Spin-3/2 Ising model on the stacked triangular lattice, with J₁, J₂, h and D

The infinite stacked triangular lattice consists of the integer points (x, y, z), with metric R² = x² + xy + y² + 2z². Each site has a doubled spin S = ±1 or ±3, and H = Σ J SᵢSⱼ + Σ D Sᵢ² − Σ h Sᵢ, counting each pair once, with couplings labelled by symmetry class.

class | R² | example | pairs per site
1 | 1 | (0,0,0) to (1,0,0) | 3
2 | 2 | (0,0,0) to (0,0,1) | 1

Bound the ground-state energy per site, E₀, for (J₁, J₂, h, D) = (3, 1, 59, 1), (3, 1, 46, 5), (3, 1, 1, 4) and (3, 1, 4, 2).

With spatial averages M = ⟨S⟩, Q = ⟨S²⟩ and C = ⟨SᵢSⱼ⟩, the energy per site is E = 3J₁C₁ + J₂C₂ − hM + DQ. An inequality that holds in every state of a small cluster can be averaged over all the cluster's symmetry images. That makes it a linear constraint on these moments in any configuration, periodic or not. Below, a, b, c, … are the values on a cluster's sites, in order, and brackets give the classes of their pairs. Each step adds a constraint that the last optimum violates, and minimizes E again. The steps were picked from a wider search, with the final certificate known.

For (3, 1, 59, 1), E = −59M + Q + 9C₁ + C₂. Term by term, E ≥ −266 at the moments (M, Q, C₁, C₂) = (3, 1, −9, −9).
On the site a (0,0,0), ⟨(a−2)²⟩ = 4 − 4M + Q ≥ 1, as the sum is odd, so L₁ = 3 − 4M + Q ≥ 0. It was −8 at the last optimum; now linear programming gives E ≥ −258 at (3, 9, −9, −9).
On (0,0,0), (1,0,0) [in class 1], −3a − 3b + ab ≥ −9 in all 4² states, so L₂ = 9 − 6M + C₁ ≥ 0. It was −18; now E ≥ −96 at (3, 9, 9, −9).
On (0,0,0), (0,0,1) [in class 2], −3a − 3b + ab ≥ −9 in all 4² states, so L₃ = 9 − 6M + C₂ ≥ 0. It was −18; now E ≥ −89 at (0, 1, −9, −9).
On the equilateral triangle a (0,0,0), b (1,0,0), c (0,1,0) [all pairs in class 1], (a+b+c−4)² ≥ 1 gives L₄ = 5 − 8M + Q + 2C₁ ≥ 0. It was −12; now E ≥ −83 at (2, 5, 3, 3).
On the sites of L₄, (a+b+c−6)² ≥ 1 gives L₅ = 35 − 36M + 3Q + 6C₁ ≥ 0. It was −4; now E ≥ −82 at (5/3, 19/3, 1, 1).
The certificate is E + 82 = 7L₂ + L₃ + (1/4)L₄ + (1/4)L₅, in which no term is negative. From above, a search of periodic cells suggests S = −1 where x − y − z ≡ 0 mod 3; otherwise S = +3 (3-site cell). Per cell SᵢSⱼ sums to 9 over 9 and 3 over 3 pairs, which matches the optimum, so E₀ = −82.
Relative to the ordering energy (a uniformly random configuration’s energy minus this one’s), 5 + 82 = 87, the gap went 211%, 202%, 16%, 8.0%, 1.1%, 0, and dropping one constraint reopens it to 11% (L₂), 16% (L₃), 1.9% (L₄) or 1.1% (L₅). For general couplings the multipliers are 3J₁ − 2D on L₂, J₂ on L₃, (18J₁ + 6J₂ − h)/4 on L₄ and (h + 4D − 18J₁ − 6J₂)/12 on L₅. Varying h alone, the proof holds for 56 ≤ h ≤ 60. Below 56 the structure is beaten by S = −3 where x − y − z ≡ 0 mod 3; otherwise S = +3 (3-site cell), with moments (1, 9, −3, −3).

For (3, 1, 46, 5), E = −46M + 5Q + 9C₁ + C₂. With L₁ to L₅, E ≥ −109/3 at (5/3, 11/3, 7/3, 1).
On the sites of L₃, (a+b−3)² ≥ 1 gives L₆ = 4 − 6M + Q + C₂ ≥ 0. It was −4/3; now E ≥ −107/3 at (5/3, 5, 5/3, 1).
The certificate is E + 107/3 = (1/2)L₃ + (7/2)L₄ + (1/3)L₅ + (1/2)L₆. Take S = −1 where 2x − 2y + 3z ≡ 0 mod 6; S = +1 for 1, 5; otherwise S = +3 (6-site cell). Per cell SᵢSⱼ sums to 30 over 18 and 6 over 6 pairs, which matches the optimum, so E₀ = −107/3.
Relative to the ordering energy, 25 + 107/3 = 182/3, the gap went 1.1%, 0, and dropping one constraint reopens it to 1.1% (L₃), 45% (L₄), 2.2% (L₅) or 1.1% (L₆). The simpler choice of S = −1 where x − y − z ≡ 0 mod 3; otherwise S = +3 (3-site cell) has moments (5/3, 19/3, 1, 1), so the certificate's nonzero term is L₆ = 4/3, and it lies (1/2)·(4/3) = 2/3 above the lower bound.

For (3, 1, 1, 4), E = −M + 4Q + 9C₁ + C₂. With L₁ to L₆, E ≥ −169/2 at (−3/2, 1, −9, −9).
On the sites of L₂, (a+b+1)² ≥ 1 gives L₇ = 2M + Q + C₁ ≥ 0. It was −11; now E ≥ −143/3 at (−1/3, 9, −25/3, −9).
On the sites of L₄, (a+b+c)² ≥ 1 gives L₈ = −1 + 3Q + 6C₁ ≥ 0. It was −24; now E ≥ −12 at (0, 9, −13/3, −9).
On the sites of L₄, ab + ac + bc ≥ −9 in all 4³ states, so L₉ = 3 + C₁ ≥ 0. It was −4/3; now E ≥ −32/3 at (0, 19/3, −3, −9).
On the sites of L₃, (a+b−1)² ≥ 1 gives L₁₀ = −2M + Q + C₂ ≥ 0. It was −8/3; now E ≥ −28/3 at (−4/3, 19/3, −3, −9).
On the sites of L₃, (a+b+1)² ≥ 1 gives L₁₁ = 2M + Q + C₂ ≥ 0. It was −16/3; now E ≥ −8 at (0, 19/3, −3, −19/3).
The certificate is E + 8 = L₈ + 3L₉ + (3/4)L₁₀ + (1/4)L₁₁. Take S = −1 where 2x − 2y + 3z ≡ 0 mod 6; S = +1 for 3; S = −3 for 1, 2; otherwise S = +3 (6-site cell). Per cell SᵢSⱼ sums to −54 over 18 and −38 over 6 pairs, which matches the optimum, so E₀ = −8.
Relative to the ordering energy, 20 + 8 = 28, the gap went 273%, 142%, 14%, 9.5%, 4.8%, 0, and dropping one constraint reopens it to 39% (L₈), 14% (L₉), 3.6% (L₁₀) or 4.8% (L₁₁). As Q = 19/3 + (1/3)L₈ − 2L₉, any configuration within ε of E₀ has 19/3 − (2/3)ε ≤ Q ≤ 19/3 + (1/3)ε.

For (3, 1, 4, 2), E = −4M + 2Q + 9C₁ + C₂. With L₁ to L₁₁, E ≥ −22 at (2/3, 19/3, −3, −5).
On the sites of L₄, (a+b+c−2)² ≥ 1 gives L₁₂ = 1 − 4M + Q + 2C₁ ≥ 0. It was −4/3; now E ≥ −64/3 at (1/3, 19/3, −3, −17/3).
The certificate is E + 64/3 = (1/6)L₈ + 7L₉ + L₁₀ + (1/2)L₁₂. Take S = −3 where 2x − 2y + 3z ≡ 0, 1 mod 6; S = +3 for 3, 4; otherwise S = +1 (6-site cell). Per cell SᵢSⱼ sums to −54 over 18 and −34 over 6 pairs, which matches the optimum, so E₀ = −64/3.
Relative to the ordering energy, 10 + 64/3 = 94/3, the gap went 2.1%, 0, and dropping one constraint reopens it to 2.1% (L₈), 28% (L₉), 4.3% (L₁₀) or 2.1% (L₁₂). For general couplings the multipliers are (4D − 2J₂ − h)/12 on L₈, 3J₁ + 2J₂ − 2D on L₉, J₂ on L₁₀ and (h − 2J₂)/4 on L₁₂. Varying h alone, the proof holds for 2 ≤ h ≤ 6. Below 2 the structure is beaten by S = −1 where 2x − 2y + 3z ≡ 0 mod 6; S = +1 for 3; S = −3 for 1, 2; otherwise S = +3 (6-site cell), with moments (0, 19/3, −3, −19/3).

The searches whose results were kept took 0.2 s.